Gap of an XYZ ferromagnet at its factorizing field on the ruby lattice 3.4.6.4

Spins ½ sit on the ruby lattice 3.4.6.4 (each site has 2 hexagon bonds and 2 triangle bonds). H sums a term h over the bonds: P + (3/2)Q on hexagon bonds and (1/2)P + (3/4)Q on triangle bonds, where P projects on |↑↑⟩ − 3|↓↓⟩ and Q on the singlet. Bound the least nonzero level Δ in the limit of large tori.

All bounds are rounded outwards (lower ones down, upper ones up). The percentage width comes from the printed bounds.

In Pauli matrices, h = 5/8 − (21/40)XX′ − (9/40)YY′ − (1/8)ZZ′ − (1/5)(Z + Z′) on hexagon bonds and h = 5/16 − (21/80)XX′ − (9/80)YY′ − (1/16)ZZ′ − (1/10)(Z + Z′) on triangle bonds. The two uniform products of |↑⟩ ± (√3/3)|↓⟩ have zero energy, and overlap by 1/2 per site.

Upper bounds. Call one ground state's spin 0 and the orthogonal spin 1. Then h on hexagon bonds gives 01 the energy 21/20 and 11 the energy 2/5, with amplitude −9/20 for 01 ↔ 10 and −√3/5 for 01 ↔ 11; h on triangle bonds gives 01 the energy 21/40 and 11 the energy 1/5, with amplitude −9/40 for 01 ↔ 10 and −√3/10 for 01 ↔ 11. Waves of a few flips become orthogonal to both ground states on large tori. One flip spread evenly over all sites costs 2 × 3/5 + 2 × 3/10 = 9/5. The normalized uniform waves of one flip, two on hexagon bonds and two on triangle bonds have the matrix [[9/5,−2√3/5,−√3/5], [−2√3/5,23/5,0], [−√3/5,0,5]], whose lowest level gives Δ ≤ 1.61. Bloch waves of all configurations within 1, 2, 3 moves of one flip (18, 74, 329 per cell, 0.1 s) give 1.61, 1.56, 1.55, and 88.3% of the best one's weight is on single flips. Allowing up to 4 moves gains nothing in the first 3 digits.

Lower bounds come from H² ≥ γH. In H², products of disjoint bonds are ≥ 0, and adjacent ones obey {h,h′} ≥ −c(h + h′), with c set by the worse parity sector of three spins:
hexagon then hexagon, on ↓↑↑, ↑↓↑, ↑↑↓, ↓↓↓: h + h′ = [[17,−15,0,−6], [−15,30,−15,0], [0,−15,17,−6], [−6,0,−6,36]]/20, {h,h′} = [[60,−255,261,−198], [−255,450,−255,180], [261,−255,60,−198], [−198,180,−198,648]]/400, c = 201/340
hexagon then triangle, on ↓↑↑, ↑↓↑, ↑↑↓, ↓↓↓: h + h′ = [[32,−30,0,−6], [−30,45,−15,0], [0,−15,19,−12], [−6,0,−12,54]]/40, {h,h′} = [[60,−255,261,−198], [−255,450,−255,180], [261,−255,60,−198], [−198,180,−198,648]]/800, c = 0.4184 ≤ 0.419
triangle then triangle, on ↓↑↑, ↑↓↑, ↑↑↓, ↓↓↓: h + h′ = [[17,−15,0,−6], [−15,30,−15,0], [0,−15,17,−6], [−6,0,−6,36]]/40, {h,h′} = [[60,−255,261,−198], [−255,450,−255,180], [261,−255,60,−198], [−198,180,−198,648]]/1600, c = 201/680
Also h ≤ h² ≤ (3/2)h on hexagon bonds and (1/2)h ≤ h² ≤ (3/4)h on triangle bonds. So the weakest bonds, the hexagon ones, are left with γ = 1 − 4 × 0.419 − 2 × 201/340 ≈ −1.9, which proves nothing.

Knabe's argument squares the star of bonds at each site, which counts each adjacent pair once and each h² twice. The star of 4 has gap ≥ 0.388. Then the weakest bonds, the hexagon ones, are left with γ = 0.388 + 0.388 − 3/2 ≈ −0.72, which proves nothing.
The triangles of bonds have gap 3/5. Square each instead, correct the count of h², and pay c for the adjacent pairs left over. Then the weakest bonds, the hexagon ones, are left with γ = 1 − 4 × 0.419 − 2 × 201/340 ≈ −1.9, which proves nothing.

A semidefinite program instead splits H² − γH, sharing out its nearby products and each P and Q among clusters so that every cluster's operator is ≥ 0:
clusters added | shapes so far | unknown weights | Δ ≥ | seconds
three connected sites | 4 | 12 | fails (≈ −1.0) | 0.03
a site with its neighbours and all their mutual bonds | 5 | 24 | 0.198 | 0.09
loops of 3, 4 and 6 sites | 7 | 36 | 0.417 | 0.2
all connected sets of 4 | 16 | 113 | 0.417 | 0.3
all connected sets of 5 | 42 | 484 | 0.559 | 1
Without the products of disjoint bonds, the last row would give 0.162.

So 0.559 ≤ Δ ≤ 1.55, a width of 64% of the upper bound.